Zero-point isotope shift between ¹⁰B¹⁴N⁻ and ¹¹B¹⁴N⁻

The ²Σ⁺ state of ¹⁰B¹⁴N⁻, not rotating and with electron spin ignored, is modelled in cm⁻¹ on the whole line by

H = −12.7336 d²/dx² + V, V = 61700y² + 2000y³ + 1000y⁴ − 3000y⁵, y = 1 − e⁻ˣ < 1.

Here x = 2.1(r − 1.274) for a bond length r in Å, and the reduced mass 5.83827 u gives the kinetic coefficient K = 12.7336. V was fitted to B3LYP/def2-TZVPPD energies from 1.08 to 1.60 Å (rms error 8 cm⁻¹ about its unrounded minimum) and made to keep a single well outside that range; the rounded numbers define H.

For ¹¹B¹⁴N⁻ (reduced mass 6.16351 u) V is the same and K = 12.0617. With E(K) the lowest eigenvalue, bound Δ = E(12.7336) − E(12.0617), and the rms spread of r in ¹⁰B¹⁴N⁻. All claims are about this model, not about experiment.

Bounds, including derived ones and any figure marked "at least", are rounded outwards (lower ones down, upper ones up). Percentages of Δ come from the printed bounds, and ⟨V⟩ is the printed upper bound less the kinetic energy.

Sturm's theorem gives V ≥ 61310(y + 0.0002)² − 0.35, a Morse curve, so at each K used below

E(K) ≥ 1.0002√(61310K) − K/4 − 0.35.

This is 880.21 for ¹⁰B¹⁴N⁻ and 856.75 for ¹¹B¹⁴N⁻. The state exp(−px − be⁻ˣ) has kinetic energy Kp/2. For ¹⁰B¹⁴N⁻, p = 69.12 and b = 69.6 give 440.07322 and ⟨V⟩ ≈ 443.37601, so E ≤ 883.44923, with energy variance 6.918. For ¹¹B¹⁴N⁻, p = 71.02 and b = 71.5 give 428.31097 and ⟨V⟩ ≈ 431.59052, so E ≤ 859.90149, with energy variance 6.573. From V ≥ 61000y², the next levels are at least 2615 and 2546. Temple's inequality subtracts 6.918/1731.6 and 6.573/1686.1, leaving the lower bounds 883.44523 and 859.89758.

Subtracting gives 20.3 ≤ Δ ≤ 26.7 with the Morse bound. But H is linear in K, so E(K) is concave, and the slope Δ/0.6719 lies between those of chords reaching a distance h further out on either side, to fictitious masses. Errors in E are then multiplied by 0.6719/h, while curvature costs more as h grows. With h = 2, the Morse formula gives E(14.7336) ≥ 946.58 and E(10.0617) ≥ 782.71, so

(946.58 − 883.44923)/2 ≤ Δ/0.6719 ≤ (859.90149 − 782.71)/2, or 21.2 ≤ Δ ≤ 26.0.

The table repeats this with three grades of bound on E, each also calculated at the fictitious masses. The last multiplies the trial state by a sextic in y (5 ms per mass), which gives [883.447772, 883.447774] and [859.900023, 859.900024] for the two real ones.

Δ from | Morse | Temple | Temple, 7 functions
subtraction | [20.3, 26.7] | [23.5437, 23.5517] | [23.547748, 23.547751]
h = 6 | [20.5, 28.3] | [20.9, 28.0] | [20.9, 28.0]
h = 2 | [21.2, 26.0] | [22.3, 25.0] | [22.3, 25.0]
h = 0.5 | [18.5, 28.3] | [23.0, 24.2] | [23.0, 24.2]
h = 0.1 | [1, 46] | [23.15, 23.95] | [23.18, 23.93]
h = 0.02 | [−86, 130] | [23.07, 24.02] | [23.22, 23.89]

With the Morse bound, chords at h = 2 narrow the width from 27% of Δ to 20%. With Temple's, subtraction (0.034% of Δ) beats the best chords (3.4%, at h = 0.1). With 7 functions, subtraction (1.3×10⁻⁵% of Δ) beats the best chords (2.8%, at h = 0.02). The table's best ends give 23.547748 ≤ Δ ≤ 23.547751 cm⁻¹. The harmonic rule √61700·(√12.7336 − √12.0617) = 23.7021 is too high by at least 0.15; less the Morse term 0.6719/4 it is 23.5341, too low by at least 0.013.

The slope dE/dK is ⟨−d²/dx²⟩. Chords to K = 12.7336 ± 0.01, with 11 functions, put it between 34.568 and 34.5818, so Heisenberg's inequality gives Var x ≥ 1/(4·34.5818). In the other direction, the sum rule Σₙ(Eₙ − E₀)|x₀ₙ|² = 12.7336 gives Var x ≤ 12.7336/(E₁ − E₀). From V ≥ 61500(y + 0.0008)² − 6, E₂ ≥ 4342, and Lehmann's method with 10 functions proves E₁ − E₀ ≥ 1749.03. Dividing by the scale 2.1 Å⁻¹, the rms spread of r in ¹⁰B¹⁴N⁻ lies in [4.048, 4.064] pm. A grid solution has 4.056 pm, with 0.69% of the sum rule beyond n = 1 (both uncertified). The harmonic value 4.0358 pm is too low by at least 0.012 pm.

Gaps and ratios use the printed bounds unless stated. Intermediate decimals and uncertified values are each rounded from full precision, but the Morse term is subtracted from the harmonic rule as printed.